Two-dimensional CO¹³⁺ at a bond length of 1.5, odd in x: finding a lower bound with a short, complete proof

An electron moves in the xz plane around two fixed nuclei on the z axis: A, of charge 8, at z = −0.75, and B, of charge 6, at z = 0.75. Its distances are a from A and b from B. E is the lowest level that is odd in x. In atomic units, without the constant Coulomb energy between A and B,
  H = −∇²/2 + V, with V = −8/a − 6/b.
A large variational calculation gives E ≈ −18.2145 (computed), and the continuum for this symmetry starts at 0. The task is to prove a lower bound without a basis set.

Use the elliptic coordinates λ = 2(a + b)/3 and μ = 2(a − b)/3, and let p = λ² − μ², so that λ ≥ 1, −1 ≤ μ ≤ 1 and V = 8μ/(3p) − 56λ/(3p). The lowest state is unique and has no nodes beyond those that its symmetry forces, so it is χ times a function of λ and μ, where χ = x. As ∇²χ = 0, ∇²(χf) = χΔf, where Δf = ∇²f + 2∇χ·∇f/χ. Then
  |∇λ|² = 16(λ² − 1)/(9p), |∇μ|² = 16(1 − μ²)/(9p), ∇λ·∇μ = 0, Δλ = 16λ/(3p), Δμ = −16μ/(3p).

The local energy of φ = χ exp(−S) is
  W = Hφ/φ = V + ΔS/2 − |∇S|²/2.
For any state ψ of this form, integration by parts gives ⟨ψ|H − W|ψ⟩ = ∫|∇ψ − ψ∇φ/φ|²/2 ≥ 0, so E ≥ inf W (Barta's inequality). Here S must be finite inside the region. It may have cusps, but no kink across a line, which would add a delta function to W. To be checked by hand, the proof must be short, so allow at most 20 terms in the numerator of W minus a constant, as one fraction in λ and μ. Limits are for ε → 0⁺. Proved bounds are rounded outwards.

A beam search adds simple terms to S one at a time, within that limit, with constants sized from the variational calculation. At each step it keeps up to three forms of S, judged by their gap to the computed E and the length of the numerator, and in all it tries about 70. The steps below retrace the start of the winning form, and show in hindsight that all but the last fall short of the final bound. Each new term is compared with others that are picked afterwards, from those that do clearly worse, or from the best few of those that are too long for the search.

Start with S = αλ + βμ, for which
  W = −8α²(λ² − 1)/(9p) − 8β²(1 − μ²)/(9p) + 8(α − 7)λ/(3p) + 8(1 − β)μ/(3p).
A search over simple configurations finds a few that bound inf W from above.
  At λ = 1, μ = ε − 1 (at A), εW tends to C₁ = 4α/3 + 4β/3 − 32/3, which must not be negative.
  At λ = 1.2, μ = 1 (on the axis, 0.15 from B), W is W₁ = −8α²/9 + 80α/11 − 200β/33 − 1480/33.
So inf W ≤ W₁ + 50C₁/11 = −8α²/9 + 40α/3 − 280/3 = −130/3 − 2(2α − 15)²/9. Whatever the coefficients, that is at most −43.

Some candidates for a term γf, with all the coefficients optimized (computed):
  f | terms in the numerator | best γ | inf W
  μ²/(1 + μ²) | 21 | −5.0 | −21.1
  1/λ² | 9 | no gain (meaning under about 1% of what is left to gain)
  μ²/(3 + λ) | 24 | −6.4 | −19.4
  ln(2 − μ) | 11 | 9.4 | −18.6
  λ² | 7 | no gain
  ln(1.5 + μ) | 11 | 4.3 | −22.1
  μ⁴/λ² | 15 | −1.2 | −22.7
Another candidate within the limit, 1/(2 − μ), does better at this step. But the winning form has f = ln(2 − μ), for which Δf = (48μ/(2 − μ) − 16(1 − μ²)/(2 − μ)²)/(9p), so that S = αλ + βμ + γ ln(2 − μ) and
  W = −8α²(λ² − 1)/(9p) + 8(α − 7)λ/(3p) + 8(1 − β)μ/(3p) + 8γμ/(3p(2 − μ)) − 8γ(1 − μ²)/(9p(2 − μ)²) − 8(1 − μ²)(β − γ/(2 − μ))²/(9p).

Some candidates for a term δf, with all the coefficients optimized (computed):
  f | terms in the numerator | best δ | inf W
  μ²/(0.5 + μ²) | 35 | −0.56 | −18.36
  ln(1.5 + μ) | 17 | −0.27 | −18.44
  λμ | 14 | no gain
  1/(1.5 + μ) | 23 | 0.074 | −18.47
  μ³ | 15 | −0.14 | −18.38
  μ⁵ | 19 | −0.046 | −18.45
The winning form has f = μ³, for which Δf = 16(2μ − 5μ³)/(3p), so that S = αλ + βμ + γ ln(2 − μ) + δμ³.
The winning form has one more term, μ⁵, which raises inf W to about −18.33 (computed). But no short proof is found beyond this step, so stop here.
This step's optimum has α ≈ 4.13, β ≈ 7.60, γ ≈ 9.80 and δ ≈ −0.140. To leave room to round the coefficients, aim for E ≥ −18.4. No short proof of that is found, so settle for E ≥ −18.44.

Round the coefficients to fractions one at a time, optimizing the rest again. Repeat with larger denominators, and keep the shortest proof found. With S = 4.125λ + 7.625μ + 10 ln(2 − μ) − 0.125μ³,
  p(V + 18.44) = 461λ²/25 − 56λ/3 + 8μ/3 − 461μ²/25
  pΔS/2 = 11λ − 21μ + 5μ³/3 + 80μ/(3(2 − μ)) − 80/(9(2 − μ)²) + 80μ²/(9(2 − μ)²)
  p|∇S|²/2 = 121(λ² − 1)/8 + 8(1 − μ²)(61/8 − 3μ²/8 − 10/(2 − μ))²/9
The variables separate, as p(W + 18.44) = F + G with
  F = 121/8 − 23λ/3 + 663λ²/200
  G = −55μ/3 − 461μ²/25 + 5μ³/3 + 80μ/(3(2 − μ)) − 80/(9(2 − μ)²) + 80μ²/(9(2 − μ)²) − 8(1 − μ²)(61/8 − 3μ²/8 − 10/(2 − μ))²/9
Numerically, F is lowest near λ = 1.16, at 10.692, and G near μ = −0.81, at −10.669. As p > 0, it is enough to prove F ≥ 10.68 and G ≥ −10.68.
Clearing the denominators of F,
  N = 600(F − 10.68) = 2667 − 4600λ + 1989λ²
Put λ = 1 + w, with w ≥ 0. Then
  N = 56 − 622w + 1989w²
Rounding each coefficient down gives N ≥ 2Q, where
  Q = 28 − 311w + 990w²
    Its terms come closest to cancelling near w = 0.17, so try simple squares, including some that are small there, and choose among them by linear programming:
    = 27(1 − 6w)² + 1 + 13w + 18w²
Clearing the denominators of G,
  M = 1800(2 − μ)²(10.68 + G) = 16796 + 15204μ − 49869μ² − 40932μ³ + 43483μ⁴ + 28500μ⁵ − 8475μ⁶ − 900μ⁷ + 225μ⁸
Put μ = 1 − 2v, with 0 ≤ v ≤ 1. Then
  M = 4032 − 107504v + 934032v² − 1836800v³ + 689728v⁴ + 916800v⁵ − 542400v⁶ − 115200v⁷ + 57600v⁸
    Its terms come closest to cancelling near v = 0.91, so try simple squares, including some that are small there, and choose among them by linear programming:
    = 70(1 − v)(7 − 92v + 96v²)² + 600(1 − 13v + 12v²)²(1 − v) + 4224v³(1 − v)(4 − 5v²)² + 253v²(4 − 5v²)² + (1 + 2290v + 31013v² + 431972v³ + 163198v⁴)(1 − v)⁴ + 1 + 5v² + 3v⁴ + 2v⁵ + 2v⁶ + 20v⁷ + 2v⁸
In the final forms, every term is a product of squares and of factors that are nonnegative in the allowed ranges, so W ≥ −18.44 everywhere, and E ≥ −18.44.